Free energy of a sixteen-vertex model on the square lattice

Each edge of the infinite square lattice is empty (0) or carries a bond (1). A vertex has Boltzmann weight 1 with no bond or one bond; 2 with two bonds at a right angle; 3 with four bonds; and is otherwise forbidden. Bound κ = lim Z^(1/N), where Z sums these weights on a rectangle of N vertices, with the outgoing edges free. The free energy per vertex is −kT ln κ.

Bounds are rounded outwards (lower ones down, upper ones up). Gaps and percentages come from the printed numbers.

Let λₙ and μₙ be the growth factors of Z per row on an open strip and on a cylinder, with rows of n vertices. Building Z column by column instead uses a matrix S that is symmetric, because the weights are mirror symmetric. Rayleigh's principle for S, with half of a strip as trial vector, gives κ^(n−m) ≥ λₙ/λₘ for even m < n, and tr Sⁿ gives κⁿ ≤ μₙ for even n (Calkin–Wilf).

Each growth factor is the top eigenvalue of a transfer matrix T, in which a row stands for the n edges that lead to the next. Rows equivalent under spatial symmetry form one class. Entry (i, j) sums the weights of all rows of class j that can follow one of class i. Rows that are forbidden, or that nothing can follow, are left out.

With no vertices a row is one free edge, so λ₀ = 2.
Strip of 1, on 0, 1: T = [3 5; 5 3], so λ₁ = 8.
Strip of 2, on 00, 01, 11: T = [5 16 13; 8 16 6; 13 12 9] has the characteristic factor x³ − 30x² − 100x + 1000, so λ₂ ≈ 32.143.
Cylinder of 2, joined both ways round, on 00, 01, 11: T = [3 10 9; 5 9 0; 9 0 9] has the characteristic factor x² − 12x − 104, so μ₂ = 6 + 2√35 ≈ 17.832.
Strip of 3, on 000, 001, 010, 011, 101, 111: T = [8 26 12 40 21 33; 13 27 20 45 9 18; 12 40 3 12 33 12; 20 45 6 21 18 18; 21 18 33 36 0 0; 33 36 12 36 0 27] maps (48, 45, 37, 44, 36, 51) to (6197, 5801, 4815, 5697, 4623, 6609), so 4623/36 ≤ λ₃ ≤ 4815/37. Numerically, λ₃ ≈ 129.26.
Cylinder of 3, on 000, 001, 011, 111: T = [4 18 27 13; 6 21 25 12; 9 25 24 0; 13 36 0 27] maps (31, 32, 27, 42) to (1975, 2037, 1727, 2689), so 2037/32 ≤ μ₃ ≤ 2689/42. Numerically, μ₃ ≈ 63.828.
Strip of 4, on 0000, 0001, 0010, 0011, 0101, 0110, 0111, 1001, 1011, 1111: T = [13 42 40 66 64 32 104 34 106 85; 21 43 65 71 65 52 109 15 51 42; 20 65 38 64 61 12 42 53 103 36; 33 71 64 103 42 24 72 30 69 54; 32 65 61 42 85 18 36 21 42 0; 32 104 24 48 36 9 36 85 72 36; 52 109 42 72 36 18 63 42 54 54; 34 30 106 60 42 85 84 9 36 36; 53 51 103 69 42 36 54 18 36 0; 85 84 72 108 0 36 108 36 0 81] maps (48, 43, 39, 46, 31, 39, 45, 42, 37, 53) to (24793, 22349, 20375, 24024, 16035, 20381, 23410, 21831, 19152, 27537), so 24793/48 ≤ λ₄ ≤ 20381/39. Numerically, λ₄ ≈ 519.99.
Cylinder of 4, on 0000, 0001, 0011, 0101, 0111, 1111: T = [7 44 72 34 116 49; 11 56 70 32 73 12; 18 70 82 12 60 36; 17 64 24 49 24 0; 29 73 60 12 72 0; 49 48 144 0 0 81] maps (8, 6, 7, 4, 6, 9) to (2097, 1588, 1870, 1028, 1570, 2417), so 1028/4 ≤ μ₄ ≤ 2417/9. Numerically, μ₄ ≈ 264.65.

Each eigenvalue lies between a Rayleigh quotient and the largest ratio (Tv)ᵢ/vᵢ of a positive vector (Collatz–Wielandt), and what follows uses those enclosures unrounded, or the exact values. The table skips some odd n, takes the best m, and gives the least gap so far in ln κ over the estimated entropy, Δ ≈ 0.819 per vertex.
n | m | κ ≥ | κ ≤ | gap/Δ | time
1 | 0 | 4.0000 | – | – | <0.01 s
2 | 0 | 4.0089 | 4.2229 | 6.3% | <0.01 s
3 | 2 | 4.0214 | – | 6.0% | <0.01 s
4 | 2 | 4.0220 | 4.0334 | 0.35% | <0.01 s
5 | 4 | 4.0230 | – | 0.32% | <0.01 s
6 | 4 | 4.02306 | 4.02400 | 0.029% | <0.01 s
8 | 6 | 4.023138 | 4.023239 | 0.0031% | <0.01 s
10 | 8 | 4.023144 | 4.023158 | 0.00042% | 0.01 s
12 | 10 | 4.0231454 | 4.0231472 | 5.5×10⁻⁵% | 0.04 s
14 | 12 | 4.02314551 | 4.02314576 | 7.6×10⁻⁶% | 0.2 s
16 | 14 | 4.023145517 | 4.023145553 | 1.1×10⁻⁶% | 0.8 s

Parity matters here: μ₃^(1/3) = 3.996 is below κ. In ln κ, the row n = 4 lies 0.035% of Δ below the best lower bound and 0.31% above the best upper one, whereas the naive λ₄^(1/4) = 4.775 lies 21% above the upper.

Altogether 1.3920640635 ≤ ln κ ≤ 1.3920640726. Averaging each vertex weight independently, like Pauling, gives κ ≈ 4 × 16/16 = 4.0000, whose logarithm lies 0.70% of Δ below the lower bound.